The low levels of He₄H⁸⁺ as a piece of the simple cubic lattice

Nuclei 1–5, of charges 2, 2, 1, 2, 2, are fixed at (0,0,1), (0,1,1), (1,1,1), (2,1,0) and (2,1,1), in units of 0.8. An electron in ℝ³, at distances r₁, …, r₅ from them, has H = −½Δ − 2/r₁ − 2/r₂ − 1/r₃ − 2/r₄ − 2/r₅ in atomic units. Which levels lie below −4.805, and in what order?

Bounds are rounded outwards (lower ones down, upper ones up). Gaps come from the printed bounds.

The point group C₂ makes the sites within {1,4} and {2,5} equivalent. Its 2 symmetry sectors are named here by a function that belongs to each, about the centroid, (s) being the invariant one. The second level of (s) is called 2(s). One s orbital on each of the 5 sites spans 3×(s) and 2×(x), and the 15 p orbitals span 7×(s) and 8×(x).

The table gives the distances Rᵢⱼ and, from their unrounded values, the potential of the other charges Zⱼ and ⟨H⟩ (rounded up) in each nucleus's own 1s orbital.
site | to 1 | to 2 | to 3 | to 4 | to 5 | Σ Zⱼ/Rᵢⱼ | 1s energy
1 | 0 | 0.8 | 1.13 | 1.96 | 1.79 | 5.52 | −7.22
2 | 0.8 | 0 | 0.8 | 1.79 | 1.6 | 6.12 | −7.70
3 | 1.13 | 0.8 | 0 | 1.13 | 0.8 | 8.54 | −6.43

By Birman–Schwinger, the levels below −(3.1)²/2 are as many as the eigenvalues above 3.1 of Σ ZᵢPᵢₙ/n, where Zᵢ is site i's charge and Pᵢₙ projects on its shell n of Sturmians (hydrogen orbitals with exponent 3.1) in the inner product of −½Δ + 4.805. Past shell N, replacing 1/n by 0 can only lower that count, and by 1/(N+1) only raise it. The larger count is finite once 9/(N+1) < 3.1, from N = 2 on. Interval arithmetic gives these numbers of levels in each sector, and of states in all:
N | (s) | (x) | states | time
2 | 1–10 | 0–9 | 1–19 | 8 ms
3 | 1–4 | 1–3 | 2–7 | 10 ms
4 | 2–3 | 2 | 4–5 | 10 ms
6 | 3 | 2 | 5 | 50 ms
So exactly 5 states, not counting spin, lie below −4.805.

Moving the exponent from 3.1 until a count changes encloses each level E.
level | N=4 (80 ms) | N=6 (0.2 s) | N=10 (2.7 s) | functions | last gap/(−E)
1(s) | [−9.07, −8.36] | [−8.93, −8.77] | [−8.886, −8.853] | 965 | 0.4%
2(s) | [−6.39, −5.23] | [−6.05, −5.74] | [−5.962, −5.903] | 965 | 1%
3(s) | [−5.44, −4.04] | [−5.18, −4.94] | [−5.127, −5.092] | 965 | 0.7%
1(x) | [−8.29, −6.88] | [−8.03, −7.73] | [−7.958, −7.900] | 960 | 0.7%
2(x) | [−6.18, −5.13] | [−5.83, −5.54] | [−5.741, −5.683] | 960 | 1%
Of 6 pairs of levels in different sectors, these columns order 4, 5 and 6. N = 10 proves 1(s) < 1(x) < 2(s) < 2(x) < 3(s).

The first excitation, to 1(x), costs between 0.895 and 0.986.

With all lengths times 2, N = 10 gives 1(s) in [−5.41, −5.28], 1(x) in [−5.31, −5.15], 2(s) in [−4.59, −4.35], 2(x) in [−4.56, −4.28] and 3(s) in [−4.08, −3.96]. These enclosures don't show that any pair changes order.